Umbrella motion of carbamoyl fluoride

Let x measure the pyramidal distortion at N in carbamoyl fluoride (SMILES NC(=O)F), as mass-weighted distance from planarity along a relaxed path, in units of 0.61 √u Å. In cm⁻¹, on the whole line,

H = −45.3 d²/dx² + V, V = 116x² + 428x⁴.

V was fitted to MP2/def2-TZVPP energies for |x| ≤ 1.5 (rms error 20 cm⁻¹); the rounded numbers define H. Bound the lowest even and odd levels, E₀ and E₁, and their difference δ. All claims are about this model, not about experiment.

Bounds, including derived ones and any figure marked "at most", are rounded outwards (lower ones down, upper ones up). Widths, ratios and the percentage come from the printed numbers.

V has a single minimum, at x = 0, with harmonic quantum 145.0. A tangent to V as a function of x² is an oscillator that lies under it:

V ≈ −17.12 + 287.2x² + 428(x² − 0.2)².

Dropping the last term gives E₀ ≥ 96.9, from −17.12 + √(45.3·287.2). That falls short of the best upper bound below by 20% of the zero-point energy, 120.4. The tangent at x² = 0.45 gives E₁ ≥ 365.3, from −86.67 + 3√(45.3·501.2).

Bazley and Fox keep part of what was dropped: R² ≥ RPR for any projector P. For that take

V = −1386.72 + 1656.8x² + 428(x² − 1.8)².

Its oscillator has states |n⟩ at −1386.72 + 273.958(2n + 1), and R = x² − 1.8 has ⟨n|R|n⟩ = 0.08268(2n + 1) − 1.8 and ⟨n + 2|R|n⟩ = 0.08268√((n + 1)(n + 2)). The rest of V is 428R². With P on the first N states of a given parity, only finitely many levels move. For N = 1, R|0⟩ = −1.717|0⟩ + 0.1169|2⟩, so the even block is

[149.495, −85.940; −85.940, −11.078],

with lowest eigenvalue at least −48.40; the first unmoved even level is 1079. The smaller of the two bounds E₀, and is still below the tangent bound. Upper ends in the table are Ritz values in the same N + 1 states.

N | E₀ | E₁ | δ | width/final δ | time
1 | [−49, 123] | [366, 415] | [243, 464] | 0.76 | 10 ms
2 | [119.88, 120.42] | [408.7, 411.8] | [288.2, 292.0] | 0.013 | 10 ms
3 | [120.29, 120.42] | [411.39, 411.66] | [290.97, 291.37] | 0.0014 | 10 ms
4 | [120.41202, 120.41242] | [411.6355, 411.6402] | [291.2230, 291.2282] | 1.8×10⁻⁵ | 10 ms
5 | [120.41204, 120.41242] | [411.6387, 411.6400] | [291.2262, 291.2280] | 6.2×10⁻⁶ | 10 ms
6 | [120.4123924, 120.4123945] | [411.639818, 411.639856] | [291.22742, 291.22747] | 1.7×10⁻⁷ | 50 ms

The two brackets separate at N = 1. At N = 3 the lower bound on E₀ is off by at most 0.13 and the upper one by at most 0.0077. The last row also gives E₂ in [780.8584, 780.8599] and E₃ in [1199.2001, 1199.2012]. So the fundamental of carbamoyl fluoride is 2.008 times the harmonic one, and the next spacing, in [369.2185, 369.2201], is provably larger than δ.

With the same V and other masses, and R chosen afresh for each:

change | kinetic coefficient | N | E₀ | δ | lower end/291.22742
D for H throughout | 26.8 | 6 | [87.2550, 87.2551] | [209.01, 209.02] | 0.718
T for H throughout | 20.5 | 6 | [74.1304, 74.1305] | [176.64, 176.65] | 0.607

Gaps and ratios use the printed bounds unless stated. Intermediate decimals and uncertified values are each rounded from full precision. The final bounds are the row N = 6, and the worked block is the row N = 1.